8 + 6 unequal charges on the sphere S² with the long-range repulsion −r

14 classical particles lie on the unit sphere in ℝ³: 8 of kind A with charge q = 1 and 6 of kind B with charge q = 3. A pair at chord distance r has the energy qq′ times −r. Enclose the lowest total energy E₀.

Bounds are rounded outwards (lower ones down, upper ones up). Unless stated otherwise, gaps come from the printed bounds.

With t = x·y = 1 − r²/2, two unit charges have f(t) = −(2 − 2t)^(1/2). The zonal polynomials of S² are P₁ = t, P₂ = (3t² − 1)/2, P₃ = (5t³ − 3t)/2, P₄ = (35t⁴ − 30t² + 3)/8, … By the addition theorem, Σ_ij z_i z_j P_k(t_ij) ≥ 0 for any weights z.

First take z = q. Then any h = Σ c_k P_k ≤ f with c₁, c₂, … ≥ 0 gives E₀ ≥ [676c₀ − 62h(1)]/2, as Σq = 26 and Σq² = 62. That is the Delsarte–Yudin problem for M = 338/31 ≈ 10.903 equal particles. If their low multipoles vanished, a particle's partners would have Σ t^j = M⟨t^j⟩ − 1, with the uniform average ⟨t^j⟩, that is −1, 2.6344, −1, 1.1806, −1, … The best h of degree m touches f at the nodes t of their Gauss or Radau rule, with weights w, and proves 31 Σ w f. The table uses the unrounded t and w.
m | t (w) | f(t) | lower bound
1 | −0.101 (9.9) | −1.484 | −455.6
2 | −1 (2.38), 0.184 (7.52) | −2.000, −1.278 | −445.60
3 | −0.653 (4.52), 0.363 (5.38) | −1.818, −1.129 | −443.200
4 | −1 (0.79), −0.494 (4.33), 0.405 (4.78) | −2.000, −1.729, −1.091 | −442.937

A single h touches f at the same t for all pairs, whatever their charges. Instead give pairs of the kinds a and b their own h_ab = c_ab + Σ G_k[a, b] P_k ≤ f. If the matrices G_k are positive semidefinite, each multipole term T_k = ½ Σ_ij q_i q_j G_k[a_i, a_j] P_k(t_ij) is nonnegative, and E is a constant plus Σ_pairs qq′(f − h_ab) + Σ T_k. A certificate of degree 4, checked in interval arithmetic, is
h_AA = −1.34191 + 0.7856 P₁ + 0.1683 P₂ + 0.0646 P₃ + 0.0237 P₄
h_AB = −1.34503 + 0.7693 P₁ + 0.1477 P₂ + 0.0427 P₃ + 0.0092 P₄
h_BB = −1.35125 + 0.7534 P₁ + 0.1297 P₂ + 0.029 P₃ + 0.0036 P₄
The G_k pass an exact positivity test, with determinants 4.9×10⁻⁵, 1.3×10⁻⁵, 5.0×10⁻⁵, 6.8×10⁻⁷. The constant is qq′c_ab for each pair, less ½q² Σ_k G_k[a, a] for each particle:
E₀ ≥ 28 × (−1.34191) + 144 × (−1.34503) + 135 × (−1.35125) − 4 × 1.0422 − 27 × 0.9157 = −442.56925.

Semidefinite programs give the best certificates. The middle columns are the dual optimum's nearest shell with at least 0.05 partners, as t (partners), and are uncertified.
degree | A around A | A around B | B around B | lower bound | seconds
1 | 0.021 (7) | −0.067 (8) | −0.163 (5) | −455.4 | 0.06
2 | 0.361 (6.13) | 0.23 (5.63) | 0.084 (4.03) | −445.39 | 0.1
4 | 0.711 (3.45) | 0.447 (3.47) | 0.22 (3.15) | −442.556 | 0.2
5 | 0.742 (3.12) | 0.461 (3.18) | 0.217 (3.28) | −442.487 | 0.2
6 | 0.747 (3.12) | 0.487 (2.7) | 0.231 (3.28) | −442.4316 | 0.2
10 | 0.756 (3.25) | 0.495 (2.22) | 0.245 (3.33) | −442.4072 | 0.3
18 | 0.756 (3.25) | 0.494 (2.23) | 0.246 (3.33) | −442.4070 | 0.7

The best of 800 numerical descents (point group C2) has its nearest pairs in these ranges (up to four in a row).
pairs | t (partners) | energy of all such pairs
A around A | 0.82 to 0.75 (2.25), 0.59 (0.5), 0.31 to 0.26 (1.5), 0.01 to −0.04 (0.75) | −33.39211
A around B | 0.55 to 0.45 (2.67), 0.16 (0.33), −0.04 to −0.15 (1.33), −0.41 to −0.54 (1.67) | −210.32379
B around B | 0.28 to 0.22 (3), −0.45 (0.67), −0.74 (0.33), −0.81 to −0.83 (1) | −198.66286
So −442.4070 ≤ E₀ ≤ −442.3787. Relative to the correlation energy (the 33.05 saved over random positions), the gap is 1.7% with a single h of degree 4, and with matrices 39% at degree 1, 9.1% at 2, 0.54% at 4, 0.33% at 5, 0.16% at 6, 0.086% at 10 and 0.086% at 18.

From unrounded values, the last gap comes from f − h on AA pairs (26%), f − h on AB pairs (16%), f − h on BB pairs (12%), T₉ (9%) and other terms, each no larger (37% in all). In the degree-18 certificate, the top eigenvectors of G₁, G₂, …, times the charges, weight a B 2.92, 2.56, 1.87, 0.91, −0.08 times as much as an A, against the charge ratio 3.